A sum of squares for a compass model on a square pyramid

Each site has a spin ½ with Pauli matrices X, Y, Z, and a string is a product of these. Enclose the lowest eigenvalue E₀ of
  (a) H = −Z₁Z₂ − X₁X₄ − Y₁Y₅ − X₂X₃ − Y₂Y₅ − Y₃Y₄ − X₃X₅ − Z₄Z₅
  (b) H = Y₁Y₂ + Z₁Z₄ + X₁X₅ + 3X₂X₃ + 3Z₂Z₅ + 3X₃X₄ + Z₃Z₅ + 3Y₄Y₅

Bounds are rounded outwards (lower ones down, upper ones up). Unless stated otherwise, percentages come from the rounded numbers as printed.

(a) Giving each term its own lowest eigenvalue, E₀ ≥ −8. The aim is to write the energy as a constant plus squares A†A, whose means cannot be negative. In A†A, two strings with real coefficients leave a cross term only if they commute, and a relative factor i reverses that. Take
  A₁ = 3Y₁Z₂X₄ + 6X₁Y₃Z₄ − 6Z₃Y₄X₅ + 2Y₂X₃Z₅
    A₁² = 85 − 36Z₁Z₂Y₃Y₄ − 72X₁X₃X₄X₅ − 24Y₂Y₃Y₄Y₅
  A₂ = 2X₂Z₃Y₄ − 3Y₁Z₄X₅ − 3Z₃Y₄X₅ + 3Y₁X₃Z₅ + 3Y₃X₄Z₅ + 3X₁Z₂Y₅
    A₂² = 49 − 12X₂X₅ − 12X₂X₃Z₄Z₅ − 36Y₁Y₃Y₄Y₅ − 18Z₁Z₂Z₄Z₅ − 18Z₁Z₂X₃X₅
  A₃ = 10 − Z₁Z₂ − 4X₁X₄ − 4Y₁Y₅ − 3Y₃Y₄ − 3X₃X₅ − 3Z₄Z₅
    A₃² = 160 − 20Z₁Z₂ − 80X₁X₄ − 80Y₁Y₅ − 60Y₃Y₄ − 60X₃X₅ − 60Z₄Z₅ + 6Z₁Z₂Y₃Y₄ + 6Z₁Z₂X₃X₅ + 6Z₁Z₂Z₄Z₅ + 24X₁X₃X₄X₅ + 24Y₁Y₃Y₄Y₅
  A₄ = 10 − 3Z₁Z₂ − 4X₂X₃ − 4Y₂Y₅ − Y₃Y₄ − X₃X₅ − Z₄Z₅
    A₄² = 144 − 60Z₁Z₂ − 80X₂X₃ − 80Y₂Y₅ − 20Y₃Y₄ − 20X₃X₅ − 20Z₄Z₅ + 6Z₁Z₂Y₃Y₄ + 6Z₁Z₂X₃X₅ + 6Z₁Z₂Z₄Z₅ + 8X₂X₅ + 8X₂X₃Z₄Z₅ + 8Y₂Y₃Y₄Y₅
Let W = A₁² + 2A₂² + 3A₃² + 3A₄², and compare it with the energy term by term:
operator | coefficient in W | in 240H
Z₁Z₂ | 3·(−20) + 3·(−60) = −240 | −240
X₁X₄ | 3·(−80) = −240 | −240
Y₁Y₅ | 3·(−80) = −240 | −240
X₂X₃ | 3·(−80) = −240 | −240
Y₂Y₅ | 3·(−80) = −240 | −240
Y₃Y₄ | 3·(−60) + 3·(−20) = −240 | −240
X₃X₅ | 3·(−60) + 3·(−20) = −240 | −240
Z₄Z₅ | 3·(−60) + 3·(−20) = −240 | −240
Z₁Z₂Y₃Y₄ | −36 + 3·6 + 3·6 = 0 | 0
X₁X₃X₄X₅ | −72 + 3·24 = 0 | 0
Y₂Y₃Y₄Y₅ | −24 + 3·8 = 0 | 0
X₂X₅ | 2·(−12) + 3·8 = 0 | 0
X₂X₃Z₄Z₅ | 2·(−12) + 3·8 = 0 | 0
Y₁Y₃Y₄Y₅ | 2·(−36) + 3·24 = 0 | 0
Z₁Z₂Z₄Z₅ | 2·(−18) + 3·6 + 3·6 = 0 | 0
Z₁Z₂X₃X₅ | 2·(−18) + 3·6 + 3·6 = 0 | 0
1 | 85 + 2·49 + 3·160 + 3·144 = 1095 | 0
So 240H = W − 1095. As ⟨W⟩ ≥ 0, E₀ ≥ −73/16 = −4.5625.

For an upper bound, take these blocks side by side (unnormalized, with Z = 1 on ↑):
  4|↑↑↑⟩ − 3|↑↑↓⟩ − 3|↑↓↑⟩ + |↓↑↑⟩ − 3|↓↑↓⟩ − 4|↓↓↑⟩ + 3|↓↓↓⟩ on sites 1, 2 and 5, with ⟨X₁⟩ = 50/69, ⟨X₂⟩ = −50/69, ⟨X₅⟩ = −18/23, ⟨Z₅⟩ = 5/23, ⟨Y₁Y₅⟩ = ⟨Y₂Y₅⟩ = 12/23, ⟨Z₁Z₂⟩ = 31/69
  5|↑↑⟩ + 2|↑↓⟩ − 4|↓↑⟩ − 4|↓↓⟩ on sites 3 and 4, with ⟨X₃⟩ = −56/61, ⟨X₄⟩ = 52/61, ⟨Z₄⟩ = 21/61, ⟨Y₃Y₄⟩ = 24/61
A term's mean is the product of its parts' means in the blocks. This gives ⟨H⟩ = −31/69 − (50/69)·(52/61) − 12/23 − (−50/69)·(−56/61) − 12/23 − 24/61 − (−56/61)·(−18/23) − (21/61)·(5/23) ≤ −3.9624.

Hence −4.5625 ≤ E₀ ≤ −3.9624, a gap of 15% of the trial energy's depth below the spectrum's mean (at 0). Numerically (uncertified) E₀ ≈ −4.3020, so the upper bound has 57% of the slack. Of the unrounded lower bound's slack in the ground state, in shares rounded to add up, the squares in turn hold 31%, 30%, 7%, 32%.

(b) Term by term, E₀ ≥ −16. Take
  A₁ = 3 + 4Y₄Y₅ + iY₁X₂Z₅ − iY₂X₃Z₅ + 2iZ₁X₄Y₅ − 3iX₃Z₄Y₅
    A₁†A₁ = 40 + 24Y₄Y₅ − 8Y₁X₂Y₄X₅ + 8Y₂X₃Y₄X₅ + 16Z₁Z₄ + 24X₃X₄ + 4X₁X₂X₄X₅
  A₂ = 6 + X₁X₅ + 6Z₂Z₅ + 2Y₄Y₅ − 2iY₁X₂Z₅ + 3iY₂X₃Z₅ − X₂X₄
    A₂†A₂ = 91 + 12X₁X₅ + 72Z₂Z₅ + 24Y₄Y₅ − 12X₂X₄ + 6X₁Y₂X₃Y₅ − 2X₁X₂X₄X₅ + 24Y₁Y₂ + 36X₂X₃ + 8Y₁X₂Y₄X₅ − 12Y₂X₃Y₄X₅ + 6Z₂X₃X₄Z₅
  A₃ = 6 + 2Z₁Z₄ + 3X₁X₅ + 2Y₄Y₅ − 3iY₂X₃Z₅ − 3X₂X₄
    A₃†A₃ = 71 + 24Z₁Z₄ + 36X₁X₅ + 24Y₄Y₅ − 36X₂X₄ − 18X₁Y₂X₃Y₅ − 18X₁X₂X₄X₅ + 12Y₂X₃Y₄X₅ − 18Z₂X₃X₄Z₅
  A₄ = 3X₂ + 6X₃ + 4X₄ − 2iY₃Z₅ + 2iZ₄Y₅
    A₄†A₄ = 69 + 36X₂X₃ + 24X₂X₄ + 48X₃X₄ + 24Z₃Z₅ + 16Y₄Y₅
Let W = 3A₁†A₁ + 3A₂†A₂ + A₃†A₃ + 3A₄†A₄:
operator | in W | in 72H
Y₁Y₂ | 3·24 = 72 | 72
Z₁Z₄ | 3·16 + 24 = 72 | 72
X₁X₅ | 3·12 + 36 = 72 | 72
X₂X₃ | 3·36 + 3·36 = 216 | 216
Z₂Z₅ | 3·72 = 216 | 216
X₃X₄ | 3·24 + 3·48 = 216 | 216
Z₃Z₅ | 3·24 = 72 | 72
Y₄Y₅ | 3·24 + 3·24 + 24 + 3·16 = 216 | 216
Y₁X₂Y₄X₅ | 3·(−8) + 3·8 = 0 | 0
Y₂X₃Y₄X₅ | 3·8 + 3·(−12) + 12 = 0 | 0
X₁X₂X₄X₅ | 3·4 + 3·(−2) − 18 = −12 | 0
X₂X₄ | 3·(−12) − 36 + 3·24 = 0 | 0
X₁Y₂X₃Y₅ | 3·6 − 18 = 0 | 0
Z₂X₃X₄Z₅ | 3·6 − 18 = 0 | 0
1 | 3·40 + 3·91 + 71 + 3·69 = 671 | 0
So 72H = W − 671 + 12X₁X₂X₄X₅. As ⟨W⟩ ≥ 0 and no string's mean exceeds 1 in size, E₀ ≥ (−671 − 12)/72 = −683/72 ≥ −9.4862.

For an upper bound, start from the uniform mixture with X₂X₃ = X₃X₄ = X₁X₅ = −1. With c = cos θ and s = sin θ, U = exp(iθG/2) has U†PU = cP + i·sPG if P anticommutes with G. Apply U in turn for
  G = X₃Z₄Y₅, c₁ = 4/5, s₁ = −3/5
  G = Y₂X₃Z₅, c₂ = 15/17, s₂ = 8/17
  G = Z₁X₃Y₄, c₃ = 24/25, s₃ = 7/25
Only products of the fixed strings have nonzero means in the starting state, so ⟨Y₁Y₂⟩ = ⟨Z₃Z₅⟩ = 0, ⟨Z₁Z₄⟩ = −c₁s₃ = −28/125, ⟨X₁X₅⟩ = −c₁c₂c₃ = −288/425, ⟨X₂X₃⟩ = −c₂ = −15/17, ⟨Z₂Z₅⟩ = −s₂ = −8/17, ⟨X₃X₄⟩ = −c₁c₃ = −96/125, ⟨Y₄Y₅⟩ = s₁c₂ = −9/17. This gives ⟨H⟩ = −28/125 − 288/425 + 3·(−15/17) + 3·(−8/17) + 3·(−96/125) + 3·(−9/17) ≤ −8.8527.

Hence −9.4862 ≤ E₀ ≤ −8.8527, a gap of 7.2% of the trial energy's depth below the spectrum's mean (at 0). Numerically E₀ ≈ −9.1366, so the lower bound has 55% of the slack. The squares hold 19%, 17%, 24%, 33%, and the leftover terms 7%.